Weighted clusters for the SU(4) Heisenberg model on a modulated simple cubic lattice, J = (1, 0.5, 0.4)

SU(4) spins, each with four colours, sit on an infinite simple cubic lattice with a periodic pattern of couplings. Its 3D cell has four sites (A1, A2, B1, B2), and B2(1,−1,−1) is B2 shifted by (1,−1,−1) cells. Each cell's twelve bonds form three symmetry classes:
class 1, J₁ = 1: A1–B1, A1–B2(1,−1,−1), A2–B1, A2–B2 (making chains)
class 2, J₂ = 0.5: A1–B1(1,0,0), A1–B2(0,−1,−1), A2–B1(1,0,0), A2–B2(−1,0,0) (making chains)
class 3, J₃ = 0.4: A1–B1(1,−1,0), A1–B2(0,0,−1), A2–B1(0,1,0), A2–B2(0,−1,0) (making chains)
H = Σ J Pᵢⱼ counts each bond once. Pᵢⱼ swaps two sites' colours. Bound the ground-state energy per site, e.

Bounds are rounded outwards (lower ones down, upper ones up). Unless stated otherwise, gaps and percentages come from the printed numbers.

Let p₁, p₂, p₃ be the means of ⟨P⟩ over each class. Then e = p₁ + 0.5 p₂ + 0.4 p₃. The contents of Young diagrams with at most four rows show p₁ ≥ −1 on a bond, 2p₁ + 2p₂ ≥ −3 on a four-arm star (A1, B1, B1(1,0,0), B2(0,−1,−1), B2(1,−1,−1)) and 2p₁ + 2p₂ + 2p₃ ≥ −3 on a six-arm star (A1, B1, B1(1,0,0), B2(0,0,−1), B1(1,−1,0), B2(0,−1,−1), B2(1,−1,−1)). Multiplying by 0.5, 0.05 and 0.2 and summing gives e ≥ −1.2500.

Any state bounds e from above. These repeat a unit along the given cell vectors, perhaps with commuting or disjoint gates on top, so that interval arithmetic can evaluate them on the infinite lattice.
optimized unit | repeated by | e ≤
four unentangled spins | (1,0,0) (0,1,0) (0,0,1) | 10⁻⁶
one 8-site cluster | (2,−1,0) (1,0,−1) (0,1,0) | −0.5601
one 8-site cluster joined by two 2-site gates | (2,−1,0) (1,0,−1) (0,1,0) | −0.5832

For Anderson's cluster bound, spread one cell's total couplings, 4 for p₁, 2 for p₂ and 1.6 for p₃, over the matching terms in a cluster, to make an operator W. Averaged over its symmetry copies, ⟨W⟩ = 4e in the ground state, so e ≥ λ/4 for its lowest eigenvalue λ. The weights can be tuned, and other terms added with weights that cancel over equivalent places, since neither changes that average. These are four of 28 clusters tried with tuned weights, each the best trade-off of bound and simplicity in its size range, except III, picked as a weaker contrast:
I, B1 with four of its six neighbours and one further site: B1, A1, A2, B1(1,0,0), A2(0,−1,0), A1(−1,1,0)
II, B1 with its six neighbours and one further site: B1, A1, A2, B1(1,0,0), A1(−1,0,0), A2(−1,0,0), A2(0,−1,0), A1(−1,1,0)
III, a square with four of its 16 neighbours: A1, B1(1,0,0), A1(0,1,0), B2(0,0,−1), A1(1,0,0), A1(−1,1,0), B1, B2(1,0,−1)
IV, B1 with its six neighbours and three further sites: B1, A1, A2, B1(1,0,0), A1(−1,0,0), A2(−1,0,0), A2(0,−1,0), A1(−1,1,0), B1(0,−1,0), B1(−1,1,0)

The table has certified lower bounds on e, with the number of free weights in brackets. The gap is from a row's best bound to the best trial state's energy, relative to 1.0582, that state's depth below the infinite-temperature energy 0.475.
cluster | sites | bonds by class | equal weights | tuned weights | added pair terms | added three-site terms | gap | seconds
I | 6 | 2+2+2 | −1.4821 | none free | none free | none free | 85% | <0.1
II | 8 | 2+4+2 | −1.2463 | −1.1984 (1) | −1.1294 (3) | −1.1292 (4) | 52% | 0.5
III | 8 | 4+2+4 | −1.5165 | −1.4812 (2) | none free | −1.4812 (4) | 85% | 0.3
IV | 10 | 4+4+4 | −1.4008 | −1.1514 (3) | −1.1205 (5) | not run | 51% | 3
On IV, tuned weights close 31% of the gap from −1.4008 and added pair terms 3.8%.

Number the sites of IV from 1 to 10. Each row's terms share its weight evenly.
for | terms | equal weight | mean in a ground state of that W | tuned weight
p₁ | 1–2, 1–3 | 2 | −0.879 | 3.185
p₁ | 7–9, 8–10 | 2 | −0.991 | 0.815
p₂ | 1–5, 1–6 | 1 | −0.136 | 1.533
p₂ | 2–4, 3–4 | 1 | −0.961 | 0.467
p₃ | 1–7, 1–8 | 0.8 | 0.012 | 1.435
p₃ | 5–9, 6–10 | 0.8 | −0.968 | 0.165
Equal weights let p₂ be −0.961 on 2–4 but −0.136 on the equivalent 1–5. Tuning gives these two terms the weights 0.23 and 0.77, and both means become −0.367 in a mixture of the tuned W's lowest states. For the Young diagrams [5,3,1,1], [3,3,3,1], [4,3,2,1], [5,2,2,1], [4,2,2,2], W's lowest levels are −4.6054, −4.6050, −4.5986, −4.5920, −4.5622, and no other sector goes below the least of them. With these rounded weights, interval Cholesky factorization proves W ≥ −4.6055, so e ≥ −1.1514.

That optimum still tells apart operators that the lattice makes equivalent. Added terms equalize the sets (a) and (b) in turn.
set | added terms | mean just before its turn | weight
(a) | P on 2–3 | −1.000 | −0.25
(a) | P on 5–6 | 0.857 | 0.25
(b) | P on 2–7, 3–8 | 0.026 | −0.12
(b) | P on 5–7, 6–8 | 0.311 | 0.12
The six earlier weights are now 3.63, 0.37, 1.63, 0.37, 1.52, 0.08. With this rounding, W ≥ −4.4819, so e ≥ −1.1205, a gain of 0.0309. With unrounded weights, the two steps bring 86% and 14% of the gain.

So −1.1205 ≤ e ≤ −0.5832, which is 0.5832 to 1.1205 below the unentangled state's 0.
uncertified mean | optimum of cluster IV | best trial state | difference × coefficient in e
p₁ | −0.8946 | −0.6705 | 0.2241
p₂ | −0.3445 | −0.0201 | 0.1622
p₃ | −0.1340 | 0.2433 | 0.1509
The last column adds up to 0.5372, which differs from cluster IV's gap of 0.5373 owing to rounding.

Retuning cluster II, without added terms, at other values of J₂ gives these bounds, beside its uncertified means:
J₂ | e ≥ | p₁ | p₂ | p₃
−0.1 | −1.2348 | −1.00 | 0.36 | −0.50
0.1 | −1.1831 | −1.00 | 0.14 | −0.49
0.3 | −1.1721 | −1.00 | −0.04 | −0.41
0.7 | −1.2541 | −0.98 | −0.32 | −0.12
0.9 | −1.3247 | −0.97 | −0.38 | −0.05
1.3 | −1.5752 | −0.50 | −0.79 | −0.13